Onsager's lower bound for Th²⁰⁺

The thorium ion Th²⁰⁺ has 70 electrons and a fixed nucleus, with H = Σᵢ(−½∇ᵢ² − 90/rᵢ) + W (continuum, nonrelativistic, atomic units), where W sums 1/rᵢⱼ over 2415 pairs. Bound its lowest energy E by replacing W with a one-electron potential.

Bounds are rounded outwards (lower ones down, upper ones up). Gaps and percentages come from the printed numbers.

The Hartree–Fock determinant [Xe] 4f¹⁴ 5d² ³F gives E ≤ −24221. Its repulsion, 7921, is a spherical Hartree energy of 8321 less X = 400 for exchange and self-interaction. Dropping W leaves hydrogenic shells with 2, 8, 18, 32 and 10 electrons, so E ≥ −90²(2/2 + 8/8 + 18/18 + 32/32 + 10/50) = −34020.

Smear each electron into a unit cloud ∝ exp(−|x − xᵢ|²/s²). By Newton's theorem two clouds repel by at most 1/rᵢⱼ, and the 70 clouds minus any screening charge σ have positive Coulomb energy, a square that we drop. If σ is a sum of Gaussians with charges q and radii a,

W ≥ Σᵢu(rᵢ) − D,  u(r) = Σq erf(r/√(a² + s²))/r − 1/(√(2π)s),  D = ΣΣqq′/√(π(a² + a′²)).

The electrons are now independent, so E is at least the sum of the 70 lowest levels of −½∇² − 90/r + u, less D. One Gaussian, with q = 58.1, a = 0.19 and s = 0.052, makes u = 58.1 erf(r/√0.038804)/r − 1/(0.052√(2π)) and D = 58.1²/(0.19√(2π)) ≤ 7087.76. Sturm counts bound the levels from below, per electron: 1s² −3725.93, 2s² −701.47, 2p⁶ −697.56, 3s² −186.40, 3p⁶ −179.91, 3d¹⁰ −165.79, 4s² −71.11, 4p⁶ −66.91, 4d¹⁰ −57.97, 4f¹⁴ −43.20, 5s² −41.84, 5p⁶ −40.01, 5d² −36.32, so E ≥ −18274.88 − 7087.76 ≥ −25363.

Mean radii run from 0.017 to 0.82, so let each electron take, at each r, the allowed s that makes u largest. Each row refits the parameters (the first four rows start from the later ones), and its gap is measured from −24221.

Gaussians in σ | total charge | allowed widths | E ≥ | gap | gap/X | seconds
1 | 58.1 | 0.052 | −25363 | 1142 | 2.86 | 0.9
5 | 70.16 | 0.042 | −24977 | 756 | 1.89 | 0.8
4 | 70.2 | 0.025, 0.08 | −24733 | 512 | 1.28 | 0.9
5 | 70.12 | 0.019, 0.044, 0.11 | −24671 | 450 | 1.13 | 1
1 | 55.7 | all | −25155 | 934 | 2.34 | 0.5
2 | 66.6 | all | −24658 | 437 | 1.09 | 0.6
3 | 68.2 | all | −24615 | 394 | 0.985 | 2
4 | 69.6 | all | −24609 | 388 | 0.970 | 2
5 | 70 | all | −24607 | 386 | 0.965 | 3

Of the first row's gap, more Gaussians alone remove 34%, free widths alone 18%, and both 66%.

With the single width 0.042, (q, a) = (0.86, 0.042), (5.3, 0.054), (15.3, 0.11), (32.4, 0.28), (16.3, 0.6) gives D ≤ 7883.24 and, per electron, the lower bounds 1s² −3653.63, 2s² −657.48, 2p⁶ −646.41, 3s² −178.44, 3p⁶ −169.84, 3d¹⁰ −150.42, 4s² −60.76, 4p⁶ −56.49, 4d¹⁰ −47.70, 4f¹⁴ −35.10, 5s² −30.38, 5p⁶ −28.64, 5d² −25.35, so E ≥ −17092.96 − 7883.24 ≥ −24977.

The last row's (q, a) = (1.6, 0.016), (5.5, 0.044), (14.6, 0.11), (33, 0.28), (15.3, 0.62) gives D ≤ 8204.65 (the unrounded sum of self-energies near 63.8, 274, 773, 1552, 151 and cross terms near 212, 237, 212, 44.5, 765, 723, 153, 1807, 400, 837). At a few radii, with one term for each Gaussian and the smeared electron's self-energy last, adding the terms as rounded:

r | best s | u(r) | screened charge 90 − ru
0.01 | 0.012 | 83 + 134 + 148 + 133 + 28 − 33 = 493 | 85.1
0.03 | 0.017 | 50 + 116 + 145 + 132 + 28 − 23 = 448 | 76.6
0.1 | 0.037 | 16.0 + 54.2 + 113.4 + 126.5 + 27.6 − 10.8 = 326.9 | 57.3
0.3 | 0.086 | 5.3 + 18.3 + 48.6 + 93.8 + 25.6 − 4.6 = 187.0 | 33.9
1 | 0.35 | 1.60 + 5.50 + 14.60 + 32.95 + 14.58 − 1.14 = 68.09 | 21.9

Its lowest levels, beside those of the bare nucleus:

subshell | electrons | −90²/2n² | level ≥ | running sum
1s | 2 | −4050 | −3572.69 | −7145.38
2s | 2 | −1013 | −635.61 | −8416.60
2p | 6 | −1013 | −616.82 | −12117.52
3s | 2 | −450 | −172.92 | −12463.36
3p | 6 | −450 | −163.43 | −13443.94
3d | 10 | −450 | −145.29 | −14896.84
4s | 2 | −253 | −55.91 | −15008.66
4p | 6 | −253 | −51.47 | −15317.48
4d | 10 | −253 | −43.06 | −15748.08
4f | 14 | −253 | −31.35 | −16186.98
5s | 2 | −162 | −23.65 | −16234.28
5p | 6 | −162 | −21.80 | −16365.08
5d | 2 | −162 | −18.43 | −16401.94

So E ≥ −16401.94 − 8204.65 ≥ −24607, and the gap of 386 is 1.6% of the upper bound's size and 4.9% of the repulsion. Deleting each Gaussian in turn, without refitting, costs 63, 348, 1065, 1870 and 161.

Evaluating each step in the determinant splits the gap (uncertified):

source | first row | last row
smearing | 488 | 168
square: clouds about their spherical mean | 286 | 214
square: that mean minus σ | 301 | 1
the rest: orbital relaxation, mesh and rounding | 67 | 3

The hole energy, u minus the potential of σ, stands in for exchange. Per electron:

orbital | ⟨r⟩ | s there | exchange | hole energy | ratio
1s | 0.017 | 0.013 | −31.7 | −48.1 | 1.5
2s | 0.070 | 0.029 | −13.2 | −22.9 | 1.7
2p | 0.059 | 0.025 | −13.2 | −25.5 | 1.9
3s | 0.18 | 0.056 | −6.80 | −12.3 | 1.8
3p | 0.17 | 0.054 | −6.67 | −13.0 | 1.9
3d | 0.14 | 0.046 | −6.51 | −13.7 | 2.1
4s | 0.37 | 0.10 | −3.67 | −6.62 | 1.8
4p | 0.37 | 0.10 | −3.52 | −6.70 | 1.9
4d | 0.37 | 0.10 | −3.22 | −6.68 | 2.1
4f | 0.36 | 0.10 | −2.82 | −6.56 | 2.3
5s | 0.74 | 0.24 | −1.46 | −3.07 | 2.1
5p | 0.77 | 0.25 | −1.27 | −2.98 | 2.3
5d | 0.82 | 0.27 | −1.17 | −2.78 | 2.4

Summed over the determinant's electrons, hole energies overshoot exchange by 33, 93, 121, 112 and 17 in shells n = 1, 2, 3, 4 and 5. The gap is 22 times the 5d orbital's binding energy, 17.6, far too coarse for ionization energies.